Three-spin clusters in a Heisenberg magnet on an infinite stub chain

Site i has spin sᵢ and spin vector Sᵢ (ħ = 1). H is the sum of h over all shifts of the site numbers by multiples of 3. Enclose the ground-state energy per cell, e₀, for
  (a) h = 4S₁·S₂ + 4S₁·S₃ + S₃·S₄, with all spins 1/2
  (b) h = 3S₁·S₂ + 4S₁·S₃ + 2S₃·S₄, with all spins 1/2
  (c) h = 2S₁·S₂ + S₁·S₃ + 2S₃·S₄, with all spins 1/2

Bounds are rounded outwards (lower ones down, upper ones up). Percentages come from the rounded numbers as printed.

(a) Giving each term its own lowest eigenvalue, e₀ ≥ −27/4. On the doublets of three spins ½, the swaps 2Sᵢ·Sⱼ + ½ act as reflections in mirrors 60° apart. So a cluster with couplings u, v, w has the levels −(u + v + w)/4 ± R/2, with R² = u² + v² + w² − uv − uw − vw, and a quartet at (u + v + w)/4. Translates of a term count as the same term. Split h into these parts:
  (7/2)S₁·S₂ + (7/2)S₁·S₃ has R² = 49/4 + 49/4 − 49/4 = 49/4, minimum −7/2
  (1/2)S₁·S₃ + (1/2)S₃·S₄ has R² = 1/4 + 1/4 − 1/4 = 1/4, minimum −1/2
  (1/2)S₃·S₄ + (1/2)S₄·S₅ has R² = 1/4, minimum −1/2
The shared terms add up: 7/2 + 1/2 = 4 for S₁·S₂, S₁·S₃; 1/2 + 1/2 = 1 for S₃·S₄. So e₀ ≥ −9/2 = −4.5.

For an upper bound, take the state, repeated every three sites, with
  S₁ and S₂ + S₃ (spin 1) coupled to spin 1/2 up, with scalar product −1 and ⟨S₁ᶻ⟩ = −1/6, ⟨S₂ᶻ⟩ = ⟨S₃ᶻ⟩ = 1/3
In a group of sites at its largest spin p, Sᵢ acts as sᵢ/p times the group's spin, and an inner bond gives sᵢsⱼ. The moments follow from a rule: if spins p and q are coupled to total spin S with Sᶻ = S, the first has the mean z component [S(S+1) + p(p+1) − q(q+1)]/(2S + 2). A bond between separate factors of the state gives ⟨Sᵢᶻ⟩⟨Sⱼᶻ⟩. This gives ⟨h⟩ = 4·(−1/2) + 4·(−1/2) + (1/3)·(−1/6) = −73/18 ≤ −4.0555.

Hence −4.5 ≤ e₀ ≤ −4.0555, a gap of 11% of the trial energy's depth below the spectrum's mean (at 0). A ring of 12 sites gives −4.087 (uncertified).

(b) Term by term, e₀ ≥ −27/4. Split h into these parts:
  (5/2)S₁·S₂ + (5/2)S₁·S₃ has R² = 25/4 + 25/4 − 25/4 = 25/4, minimum −5/2
  (3/2)S₁·S₃ + (3/2)S₃·S₄ has R² = 9/4 + 9/4 − 9/4 = 9/4, minimum −3/2
  (1/2)S₃·S₄ + (1/2)S₄·S₅ has R² = 1/4, minimum −1/2
Here 5/2 + 1/2 = 3 for S₁·S₂; 5/2 + 3/2 = 4 for S₁·S₃; 3/2 + 1/2 = 2 for S₃·S₄. So e₀ ≥ −9/2 = −4.5.

For an upper bound, take the state, repeated every three sites, with
  S₂ + S₃ (spin 1) and S₁ coupled to spin 1/2 up, with scalar product −1 and ⟨S₁ᶻ⟩ = −1/6, ⟨S₂ᶻ⟩ = ⟨S₃ᶻ⟩ = 1/3
This gives ⟨h⟩ = 3·(−1/2) + 4·(−1/2) + 2·(1/3)·(−1/6) = −65/18 ≤ −3.6111.

Hence −4.5 ≤ e₀ ≤ −3.6111, a gap of 25% of the trial energy's depth below the spectrum's mean (at 0). A ring of 12 sites gives −3.776.

(c) Term by term, e₀ ≥ −15/4. Split h into these parts:
  (1/2)S₁·S₂ + (1/2)S₁·S₃ has R² = 1/4, minimum −1/2
  (1/2)S₁·S₃ + (1/2)S₃·S₄ has R² = 1/4, minimum −1/2
  (3/2)S₃·S₄ + (3/2)S₄·S₅ has R² = 9/4, minimum −3/2
Here 1/2 + 3/2 = 2 for S₁·S₂, S₃·S₄; 1/2 + 1/2 = 1 for S₁·S₃. So e₀ ≥ −5/2 = −2.5.

For an upper bound, take the state, repeated every three sites, with
  S₃ + S₅ (spin 1) and S₄ coupled to spin 1/2 up, with scalar product −1 and ⟨S₃ᶻ⟩ = ⟨S₅ᶻ⟩ = 1/3, ⟨S₄ᶻ⟩ = −1/6
This gives ⟨h⟩ = 2·(−1/2) + (−1/6)·(1/3) + 2·(−1/2) = −37/18 ≤ −2.0555.

Hence −2.5 ≤ e₀ ≤ −2.0555, a gap of 22% of the trial energy's depth below the spectrum's mean (at 0). A ring of 12 sites gives −2.122.